Particular solutions in a convex pentagon

The vertices are A(0, 0), B(2, 0), C(3, 1), D(4, 3) and E(0, 3), anticlockwise. Enclose the lowest eigenvalues of the continuum −∇² with hard walls.

Bounds are rounded outwards (lower ones down, upper ones up), and the relative error ε is rounded up.

In polar coordinates about a corner, with θ = 0 on the next side and continuous across the polygon, write [ν] = J_ν(1.47r) sin νθ. If ν is a multiple of 180°/angle, this vanishes on both adjacent sides. The sum u of the terms below solves −∇²u = 1.47²u exactly, and is fitted to be small on the walls. Every fit starts from an accurate finite-element estimate of the level.

corner | angle | terms | r, θ at (1.6, 1.6) | value there
A | 90° | 1.15[2] − 1.4[4] | 2.263, 45.0° | 0.548
B | 135° | 1.74[4/3] − 0.12[8/3] + 1.59[4] + 0.13[16/3] | 1.649, 59.0° | 0.814
C | 161.57° | 1.19[1.114] − 0.59[2.228] − 0.88[3.342] + 1.28[4.456] + 4.21[5.571] | 1.523, 93.4° | 0.846
D | 63.43° | −0.5[2.838] − 1.55[5.675] | 2.778, 30.3° | −0.237
E | 90° | −2.09[2] − 0.94[4] | 2.126, 48.8° | −0.969

side | u at its midpoint, corner by corner | proved bound on its size along the side
AB | 0.0654 + 0.4749 − 0.5397 = 0.0006 | 0.0040
BC | −0.0557 + 0.0139 + 0.0435 = 0.0017 | 0.0047
CD | −0.6742 + 0.2600 + 0.4155 = 0.0013 | 0.0053
DE | 0.3391 − 0.1336 − 0.2099 = −0.0044 | 0.0067
EA | 0.5586 − 0.1284 − 0.4254 = 0.0048 | 0.0056

On the disc of radius 1.4 about (1.6, 1.6), the angular mean of u is 1.002 J₀(1.47r), whose square integrates to 1.002²π×1.4²(J₀² + J₁²), with J₀ = 0.191 and J₁ = 0.572 at the rim. So ‖u‖ ≥ 1.49. Then ε = (wall maximum)√area/‖u‖ ≤ 0.0067√9.5/1.49 ≤ 0.014, and Moler–Payne puts a level between 1.47²/(1 ± ε), in [2.131, 2.192]. It is λ₁, since finite elements prove λ₂ ≥ 4.76. Longer sums, with the wavenumber refitted, give:

terms | relative error ε | lower | upper | time
16 | 0.0075 | 2.147 | 2.180 | 0.1 s
24 | 0.00032 | 2.1629 | 2.1644 | 0.1 s
32 | 7.7×10⁻⁶ | 2.163655 | 2.163689 | 0.2 s
40 | 3.6×10⁻⁷ | 2.1636709 | 2.1636725 | 0.2 s

With one corner left out and all 32 terms placed at the others, ε is 0.017 without C (ν = 1.114), 0.016 without B (ν = 4/3), 0.00060 without E (ν = 2), 0.00010 without D (ν = 2.838) and 3.2×10⁻⁵ without A (ν = 2).

Higher levels are enclosed in the same way, and numbered by finite-element bounds on their neighbours.

level | the one before ≤ | the next ≥ | ε, 40 terms | enclosure
2 | 2.17 | 5.80 | 6.5×10⁻⁷ | 4.8047936 to 4.8047999
3 | 4.81 | 8.09 | 3.3×10⁻⁶ | 5.865793 to 5.865833
4 | 5.87 | 9.93 | 1.1×10⁻⁵ | 8.20306 to 8.20325